⁴⁶Ca in the f7/2–p3/2–p1/2–f5/2 shell model with a surface delta force, spin 0

⁴⁶Ca is modelled as six neutrons outside an inert ⁴⁰Ca core, in the finite basis of the orbits 0f7/2, 1p3/2, 1p1/2 and 0f5/2 at ε = 0, 2.1, 4 and 6.5 MeV. They interact only through the surface delta force −4πA δ(Ω₁₂), with all radial integrals set to 1 and A = 0.5 MeV. Bound E, the lowest of the 137 levels with spin I = 0.

Bounds are rounded outwards (lower ones down, upper ones up). Gaps come from the printed numbers, and each set of other percentages is rounded to sum to 100%, counting any unlisted rest.

Some diagonal elements of the interaction V, in MeV:
f7/2–f7/2, J = 0, 2, 4, 6: −2.00, −0.48, −0.23, −0.12
f7/2–p3/2, J = 2…5: −1.03, 0, −0.32, 0
f7/2–p1/2, J = 3, 4: 0, −0.44
p3/2–p3/2, J = 0, 2: −1.00, −0.20
p3/2–p1/2, J = 1, 2: 0, −0.40
p1/2–p1/2, J = 0: −0.50
Between J = 0 pairs in f7/2, p3/2, p1/2, f5/2, V ≈ [−2.00, −1.41, −1.00, −1.73; −1.41, −1.00, −0.71, −1.22; −1.00, −0.71, −0.50, −0.87; −1.73, −1.22, −0.87, −1.50].

Average over all determinants of (f7/2)⁶. Pair counts times means of the unrounded V are 15·(−0.286) for f7/2–f7/2. With Σε = 0, this centroid, taken without regard to spin, is −4.29.

H is the sum over 15 pairs of V + (ε₁ + ε₂)/5, whose lowest eigenvalues are at least −4.109 (J = 0), −2.431 (J = 2), −1.109 (J = 4) and −0.217 (J = 6). So E ≥ 15·(−4.109) ≥ −61.64. By Yang's bound one pair state holds at most 6·16/(2·20) = 12/5 pairs, so filling the multiplets gives E ≥ (12/5)·(−4.109) + 12·(−2.431) + (3/5)·(−1.109) ≥ −39.70.

Minimizing ⟨H⟩ over two-body density matrices that obey necessary conditions gives a lower bound. Coupled to good angular momentum, the matrix has 94 entries, with ⟨I²⟩ = 0. D, Q and G require ⟨O†O⟩ ≥ 0 for O = aa, a†a† and a†a, and T1 and T2 require ⟨O†O + OO†⟩ ≥ 0 for a†a†a† and a†a†a, in blocks labelled by the rank of O. Where a row's optimum clearly violates a block not yet imposed, one is named.
conditions | blocks, largest size | E ≥ | gap | violated eigenvalue | time
D | 7, 8 | −34.503 | 743% | G(1): −1.2 | 30 ms
DQ | 14, 8 | −34.503 | 743% | G(1): −1.2 | 50 ms
DG | 15, 13 | −8.104 | 6.4% | T2(11/2): −0.023 | 0.1 s
DQG | 22, 13 | −8.104 | 6.4% | T2(11/2): −0.023 | 0.2 s
+T1 | 31, 28 | −8.104 | 6.4% | T2(11/2): −0.021 | 0.4 s
+T2 | 41, 89 | −7.900 | 0.75% | – | 5 s
From above, seniority 0 (15 states, 10 ms) gives −7.777 and diagonalization (3,952 states, 0.3 s) gives −7.873. So −7.900 ≤ E ≤ −7.873 MeV, with the lower bound from the +T2 row, whose own certificate isn't printed. Gaps to that upper bound are shares of 3.583 MeV, the trial state's gain below the centroid.

In the trial state, the DQG certificate's squares make up its gap of 0.231 MeV (D 60%, G 40%). Of its 8 G blocks, these matter most. Listed, from unrounded values, are the lowest eigenvalue at the DQ optimum, the MeV lost if the block is dropped, its squares' value in the trial state, and the main transitions in its leading square (where that is well determined).
block | eigenvalue | loss | value | transitions
(1) | −1.16 | 1.8 | 0.01 | –
(3) | −1.16 | 1.7 | 0.04 | 34% f5/2→p1/2, 27% f5/2→f5/2, 15% f5/2→p3/2
(5) | −0.72 | 0.46 | 0.01 | 54% f7/2→f7/2, 40% p3/2→f7/2, 5% f7/2→p3/2
(2) | −1.10 | 0.094 | 0.02 | 25% f5/2→p3/2, 25% f5/2→f7/2, 17% p3/2→f7/2
(4) | −0.72 | 0.061 | 0.01 | 42% f5/2→f7/2, 25% p1/2→f7/2, 21% f5/2→p3/2

The orbits' occupations (uncertified), and the number of pairs in the fullest J = 0 state:
optimum | f7/2 | p3/2 | p1/2 | f5/2 | pairs
DQ | 3.19 | 1.16 | 0.52 | 1.14 | 8.82
DQG | 5.32 | 0.46 | 0.09 | 0.12 | 1.74
+T1 | 5.32 | 0.46 | 0.09 | 0.12 | 1.74
+T2 | 5.34 | 0.46 | 0.09 | 0.11 | 1.76
seniority 0 | 5.30 | 0.50 | 0.09 | 0.11 | 1.80
diagonalization | 5.34 | 0.47 | 0.08 | 0.11 | 1.77

With ⟨H⟩ ≤ −7.87 added, the last rung proves that the lowest state has, on average, 5.17 to 5.49 nucleons in f7/2, 0.33 to 0.62 in p3/2, 0.04 to 0.14 in p1/2 and 0.07 to 0.17 in f5/2. So f7/2 holds at least 0.51 fewer than the 6 of simple filling.